Weighted clusters for the transverse-field Ising ferromagnet on the pendant-spin hyperhoneycomb lattice, J = (−1, −1, −1), h = 2

Spins 1/2 with Pauli matrices X, Y, Z sit on the infinite hyperhoneycomb lattice with one extra site hanging from every site. Its 3D cell has eight sites (A1 to A4, B1 to B4), and A2(0,1,0) is A2 shifted by (0,1,0) cells. Each cell's ten bonds form three symmetry classes:
class 1, J₁ = −1: A1–A3, A2–A4 (making dimers)
class 2, J₂ = −1: A1–A2, A1–A2(0,1,0), A3–A4(0,0,1), A3–A4(−1,0,1) (making chains)
class 3, J₃ = −1: A1–B1, A2–B3, A3–B4, A4–B2 (to the pendant sites, making dimers)
H = Σ J ZᵢZⱼ − h Σ Xᵢ counts each bond once, with h = 2. Bound the ground-state energy per site, e.

Bounds are rounded outwards (lower ones down, upper ones up). Gaps and percentages come from the printed numbers.

Let z₁, z₂, z₃ be the means of ⟨ZZ⟩ over each class and x(A), x(B) those of ⟨X⟩ over each letter's sites. Then e = −0.25 z₁ − 0.5 z₂ − 0.5 z₃ − x(A) − x(B). A site's X term anticommutes with its half of its bonds, of norm 2 at an A site and 0.5 at a B site. Their squares add, so e ≥ −(1/2)√(2² + 2²) − (1/2)√(2² + 0.5²) ≥ −2.4450.

Any state bounds e from above. These repeat a unit along the given cell vectors, perhaps with commuting or disjoint gates on top, so that interval arithmetic can evaluate them on the infinite lattice.
optimized unit | repeated by | e ≤
eight unentangled spins | (1,0,0) (0,1,0) (0,0,1) | −2.1574
eight spins with 10 commuting gates exp(−iθSᶻSᶻ), one a bond, in local axes | (1,0,0) (0,1,0) (0,0,1) | −2.1838
one 16-site cluster | (1,1,0) (1,0,−1) (1,−1,0) | −2.1804
one 16-site cluster joined by three 4-site gates | (1,0,0) (0,2,0) (0,1,−1) | −2.1872

For Anderson's cluster bound, spread one cell's total couplings, −2 for z₁, −4 for z₂, −4 for z₃, −8 for x(A) and −8 for x(B), over the matching terms in a cluster, to make an operator W. Averaged over its symmetry copies, ⟨W⟩ = 8e in the ground state, so e ≥ λ/8 for its lowest eigenvalue λ. The weights can be tuned, and other terms added with weights that cancel over equivalent places, since neither changes that average. These are five of 36 clusters tried with tuned weights, each the best trade-off of bound and simplicity in its size range, except IV, picked as a weaker contrast:
I, A1 with its four neighbours and one further site: A1, A3, B1, B4, A2, A2(0,1,0)
II, a class-1 bond with its six neighbours: A1, A3, B1, B4, A2, A2(0,1,0), A4(0,0,1), A4(−1,0,1)
III, A1 with its four neighbours and six further sites: A1, A3, B1, A2, A2(0,1,0), B3, B3(0,1,0), A4, A4(0,1,0), A1(0,1,0), A1(0,−1,0)
IV, a class-1 bond with five of its six neighbours and four further sites: A1, A3, B1, A2, A2(0,1,0), A4(0,0,1), A4(−1,0,1), B2(0,0,1), B2(−1,0,1), A1(0,1,0), A1(0,−1,0)
V, A1 with its four neighbours and eight further sites: A1, A3, B1, A2, A2(0,1,0), B3, B3(0,1,0), A4, A4(0,1,0), A4(0,0,1), A4(−1,0,1), A1(0,1,0), A1(0,−1,0)

The table has certified lower bounds on e, with the number of free weights in brackets. The gap is from a row's best bound to the best trial state's energy, relative to that energy's magnitude, 2.1872.
cluster | sites | bonds by class | equal weights | tuned weights | added pair terms | added three-site terms | gap | seconds
I | 6 | 1+2+2 | −2.2855 | −2.2363 (4) | −2.2361 (9) | −2.2361 (23) | 2.2% | 0.2
II | 8 | 1+4+2 | −2.2995 | −2.2179 (1) | none free | none free | 1.4% | 0.3
III | 11 | 3+4+3 | −2.2810 | −2.2089 (8) | −2.2050 (41) | not run | 0.81% | 2
IV | 11 | 1+6+3 | −2.3020 | −2.2184 (8) | −2.2055 (29) | −2.2053 (93) | 0.83% | 13
V | 13 | 3+6+3 | −2.2724 | −2.2059 (10) | −2.1991 (51) | not run | 0.54% | 35
On V, tuned weights close 78% of the gap from −2.2724 and added pair terms 8.0%.

Number the sites of III from 1 to 11. Each row's terms share its weight evenly.
for | terms | equal weight | mean in a ground state of that W | tuned weight
z₁ | 1–2 | −2/3 | 0.431 | −0.9
z₁ | 4–8, 5–9 | −4/3 | 0.421 | −1.1
z₂ | 1–4, 1–5 | −2 | 0.656 | −3.1
z₂ | 4–11, 5–10 | −2 | 0.553 | −0.9
z₃ | 1–3 | −4/3 | 0.391 | −1.8
z₃ | 4–6, 5–7 | −8/3 | 0.387 | −2.2
x(A) | 1 | −1 | 0.560 | −3.1
x(A) | 2 | −1 | 0.894 | −0.4
x(A) | 4, 5 | −2 | 0.592 | −3.7
x(A) | 8, 9 | −2 | 0.899 | −0.4
x(A) | 10, 11 | −2 | 0.819 | −0.4
x(B) | 3 | −8/3 | 0.918 | −3.7
x(B) | 6, 7 | −16/3 | 0.920 | −4.3
Equal weights let x(A) be 0.560 on site 1 but 0.899 on the equivalent site 8. Tuning gives these two terms the weights −3.1 and −0.20, and both means become 0.734 in a mixture of the tuned W's lowest states. With these rounded weights, interval Cholesky factorization proves W ≥ −17.6725, so e ≥ −2.2091. The table's −2.2089 comes from a separate certificate, with the weights tuned to seven decimals.

That optimum still tells apart operators that the lattice makes equivalent. Added terms equalize the set below, the best of up to four tried, using two of the 33 further free weights.
added terms | mean beforehand | weight
Z₁Z₈, Z₁Z₉ | 0.421 | −0.5
Z₂Z₄, Z₂Z₅ | 0.459 | 0.2
Z₉Z₁₀, Z₈Z₁₁ | 0.538 | 0.3
The 13 earlier weights are now −1.1, −0.9, −3.1, −0.9, −2.1, −1.9, −3.7, −0.4, −3.4, −0.4, −0.1, −4.2, −3.8. With this rounding, W ≥ −17.6512, so e ≥ −2.2064, a gain of 0.0027. The table's −2.2050 comes from a separate certificate, with all 41 free weights tuned to seven decimals.

The best lower bound is the table's entry for V with added pair terms, whose certificate isn't printed. So −2.1991 ≤ e ≤ −2.1872, which is 0.0298 to 0.0417 below the unentangled state's −2.1574. Quantum Monte Carlo on 1152 sites at temperature 1/10 gives an uncertified −2.1886 ± 0.0006.
uncertified mean | optimum of cluster V | best trial state | difference × coefficient in e
z₁ | 0.5041 | 0.5577 | −0.0134
z₂ | 0.5026 | 0.5573 | −0.0274
z₃ | 0.3184 | 0.3286 | −0.0051
x(A) | 0.7217 | 0.6694 | 0.0523
x(B) | 0.9408 | 0.9355 | 0.0053
The last column adds up to 0.0117, which differs from cluster V's gap of 0.0119 owing to rounding.

Retuning cluster III, without added terms, at other values of h gives these bounds, beside some of its uncertified means:
h | e ≥ | x(A) | x(B)
0.5 | −1.3255 | 0.13 | 0.45
1 | −1.5285 | 0.29 | 0.73
1.5 | −1.8267 | 0.50 | 0.87
2.5 | −2.6507 | 0.86 | 0.97
3 | −3.1188 | 0.92 | 0.98
4 | −4.0846 | 0.96 | 0.99
Used as a trial state at another h, the original ground state has energy e + (−0.5 x(A) − 0.5 x(B))(h − 2), which can't be below that row's bound. Since e ≤ −2.1872, h = 2.5 gives 0.5 x(A) + 0.5 x(B) ≤ (−2.6507 + 2.1872)/(−0.5) ≤ 0.927 and h = 1.5 gives 0.5 x(A) + 0.5 x(B) ≥ (−1.8267 + 2.1872)/0.5 ≥ 0.721.